Extinction rate of an epidemic with a latent stage

Each site of an infinite chain is empty (0) or holds a particle (exposed, E, or infectious, I). Strings of adjacent sites change as follows:
I → 0 at rate 1
E → I at rate 0.25
I0 → IE and 0I → EI at rate 0.5 each
E → 0 at rate 0.25
E0 → 0E and 0E → E0 at rate 0.25 each
Bound the gap α above the empty state: the supremum of the rates at which the mean particle number decays exponentially from every finite start.

Bounds are rounded outwards (lower ones down, upper ones up). Percentages come from the printed bounds.

Let [w] count the occurrences of a pattern w, with * for any site, and let a prime denote the expected rate of change. Empty sites can be eliminated, as in [E0] = [E] − [EE] − [EI]. Then
[E]′ = −0.5[E] + [I] − 0.5[EI] − 0.5[IE] − [II]
[I]′ = 0.25[E] − [I]
[EE]′ = −1.5[EE] + 0.5[E*E] + 0.5[E*I] − 0.25[EEI] − 0.5[EIE] − 0.5[EII] + 0.5[I*E] − 0.25[IEE] − 0.5[IIE]
[EI]′ = 0.5[I] + 0.25[EE] − 2.25[EI] − 0.5[II] + 0.25[E*I] − 0.25[EII] + 0.5[I*I] − 0.25[IEI] − 0.5[III]
[IE]′ = 0.5[I] + 0.25[EE] − 2.25[IE] − 0.5[II] + 0.25[I*E] + 0.5[I*I] − 0.25[IEI] − 0.25[IIE] − 0.5[III]
[II]′ = 0.25[EI] + 0.25[IE] − 2[II]

Lower bounds. These equations need not close. It is enough to find a combination F, at least a multiple of the particle number, with F′ ≤ −γF in every finite configuration; then α ≥ γ.
- F = 81[E] + 100[I] has F′ = −15.5[E] − 19[I] − 40.5[EI] − 40.5[IE] − 81[II]. On the configurations E, I, EE, EI, IE, II, −F′/F is 0.19, 0.19, 0.19, 0.41, 0.41, 0.60. In general −F′ − 0.19F = 0.11[E] + 40.5[EI] + 40.5[IE] + 81[II] ≥ 0, so α ≥ 0.19.
- F = 20[E] + 19[I] − 2[EE] − 6[EI] − 6[IE] − 8[II] = 16[E] + 11[I] + 4[0E] + 6[0I] + 2[EE] + 2[I0] has F′ = −5.25[E] − 5[I] + 1.5[EI] + 1.5[IE] + 2[II] − [E*E] − 2.5[E*I] + 0.5[EEI] + [EIE] + 2.5[EII] − 2.5[I*E] − 6[I*I] + 0.5[IEE] + 3[IEI] + 2.5[IIE] + 6[III]. On the configurations E, I, EE, EI, IE, II, −F′/F is 0.26, 0.26, 0.28, 0.27, 0.27, 0.27. In general −F′ − 0.26F = 0.06[I] + 0.62[EE] + 0.11[EI] + 0.11[IE] + 0.08[II] + 0.05[0E0] + [E0E] + 2.5[E0I] + 0.95[EEE] + 1.95[EEI] + 2.5[I0E] + 6[I0I] + 1.95[IEE] + 2.95[IEI] ≥ 0, so α ≥ 0.26.

Upper bounds. Ending the process once its particles span more than 2 sites only speeds the decay. The shapes E, I, EE, EI, IE, II then have the generator G = [[−0.5,0.25,0,0,0,0], [0,−2,0,0.5,0.5,0], [0.5,0,−1.5,0.25,0.25,0], [1,0.25,0,−2.25,0,0.25], [1,0.25,0,0,−2.25,0.25], [0,2,0,0,0,−3]]. The vector f = (66, 26, 49, 42, 42, 20) has −Gf = (26.5, 10, 19.5, 17, 17, 8) ≤ 0.405f, so α ≤ 0.405. Widths 1, 2, 3, 5, 7 with f optimized give 0.500, 0.401, 0.347, 0.294, 0.2774 (the last in 2 s).

An F with F′ ≥ −γF likewise gives α ≤ γ. Linear programs over the patterns up to each length, verified in integers, give:
length | α ≥ | α ≤ | seconds
1 | 0.190 | 1.00 | 0.2
2 | 0.263 | 0.365 | 0.2
3 | 0.2689 | 0.309 | 0.3
4 | 0.2702 | 0.289 | 0.7
5 | 0.2706 | 0.2793 | 9

So 0.2706 ≤ α ≤ 0.2774, a width of 2.5% of the upper bound. Counts of single sites reach 68% of the upper bound.